Frustrating spins 1/2 on a 12-site fragment of the face-centred cubic lattice

All 12 sites have spin s = 1/2. H = Σ J Sᵢ·Sⱼ over 21 bonds:
J = 1 on 1–3, 1–7, 2–4, 4–6, 5–9, 6–9, 7–10, 8–10, 9–11, 9–12, 10–11, 10–12
J = x on 2–3, 2–5, 2–6, 3–7, 3–8, 5–6, 7–8, 9–10, 11–12
As x rises from 0, bound the first point x* at which the ground state's total spin changes.

Bounds are rounded outwards (lower ones down, upper ones up), and the intercepts and slopes of the states' lines are rounded up. Percentages come from the printed bounds.

Write H = A + xB. For x ≤ 0, Lieb–Mattis applies to the sublattices {1,4,9,10} and {2,3,5,6,7,8,11,12}, of spins 4×1/2 = 2 and 8×1/2 = 4, so S = 2. Let E be the lowest energy with S = 2, and F that of the other 6 sectors. Certified diagonalization (<0.1 s) gives, at x = 0:
S | multiplets | energy ≥ | slope ⟨B⟩ ≤
0 | 132 | −4.375 | 1.326
1 | 297 | −4.637 | 1.122
2 | 275 | −4.835 | 1.709
3 | 154 | −3.478 | 1.960
4 | 54 | −2.073 | 2.007
5 | 11 | 0.189 | 2.207
The one sector left out has energy ≥ 2.999.

Split B into solvable pieces, with S(…) summing spins:
  0.5 S(2,5,6)² ≥ 0.5×(1/2)×(3/2) = 0.375; likewise S(3,7,8)²
  S₂·S₃ ≥ −(1/2)×(1/2 + 1) = −0.75
  S₉·S₁₀ ≥ −(1/2)×(1/2 + 1) = −0.75
  S₁₁·S₁₂ ≥ −(1/2)×(1/2 + 1) = −0.75
Subtract the squares' s(s+1) terms, 3×0.75 = 2.25. So B ≥ 2×0.375 − 0.75 − 0.75 − 0.75 − 2.25 = −3.75. By Weyl, F ≥ −4.637 − 3.75x while E's state at x = 0 gives E ≤ −4.834 + 1.709x, so x* ≥ 0.197/5.459 ≥ 0.0360.

E and F are concave, so they lie above their chords and below their states' lines ⟨A⟩ + x⟨B⟩. The spin holds while one of E's lines is under F's chords, and has changed once one of F's lines is under E's chords. A coarse scan first finds the spin changed at x = 0.5, so start there.
x = 0.5: E ≥ −4.148 with line −4.587 + 0.88x, and F ≥ −4.691 (S = 0) with line −4.142 − 1.097x.
  −4.834 + 1.709x minus F's chord is −0.197 at 0 and 0.7115 at 0.5, so x* ≥ 0.5×0.197/0.9085 ≥ 0.10.
  −4.142 − 1.097x minus E's chord is 0.693 at 0 and −0.5425 at 0.5, so x* ≤ 0.5×0.693/1.2355 ≤ 0.29.
x = 0.2: E ≥ −4.513 with line −4.81 + 1.49x, and F ≥ −4.501 (S = 1) with line −4.555 + 0.277x.
  [0, 0.2] is safe: at worst, at 0.2, −4.512 < −4.501.
  −4.81 + 1.49x minus F's chord is −0.011 at 0.2 and 0.626 at 0.5, so x* ≥ 0.2 + 0.3×0.011/0.637 ≥ 0.2051.
  −4.555 + 0.277x minus E's chord is 0.0134 at 0.2 and −0.2685 at 0.5, so x* ≤ 0.2 + 0.3×0.0134/0.2819 ≤ 0.2143.
x = 0.22: E ≥ −4.4828 with line −4.8041 + 1.461x, and F ≥ −4.4952 (S = 1) with line −4.5444 + 0.2239x.
  −4.8041 + 1.461x minus F's chord is −0.0109 at 0.2 and 0.01252 at 0.22, so x* ≥ 0.2 + 0.02×0.0109/0.02342 ≥ 0.2093.
  −4.5444 + 0.2239x minus E's chord is 0.01338 at 0.2 and −0.012342 at 0.22, so x* ≤ 0.2 + 0.02×0.01338/0.025722 ≤ 0.2105.
x = 0.21: E ≥ −4.4975 with line −4.8073 + 1.4757x, and F ≥ −4.4976 (S = 1) with line −4.5498 + 0.2491x.
  −4.8073 + 1.4757x minus F's chord is −0.01116 at 0.2 and 0.000197 at 0.21, so x* ≥ 0.2 + 0.01×0.01116/0.011357 ≥ 0.2098.
  −4.5498 + 0.2491x minus E's chord is 0.000011 at 0.21 and −0.012198 at 0.22, so x* ≤ 0.21 + 0.01×0.000011/0.012209 ≤ 0.2101.

So 0.2098 ≤ x* ≤ 0.2101. The width is 0.14% of the lower end, and Weyl's bound reached 17% of that end. To first order in x, S = 1 would cross at (−4.637 + 4.835)/(1.709 − 1.122) ≈ 0.337. Classical spins start to cant near 0.0845. Further diagonalization finds a ground state with S = 1 at x = 0.211; S = 0 at x = 0.5, 1, 1.5, 2, 3, 5 and 10.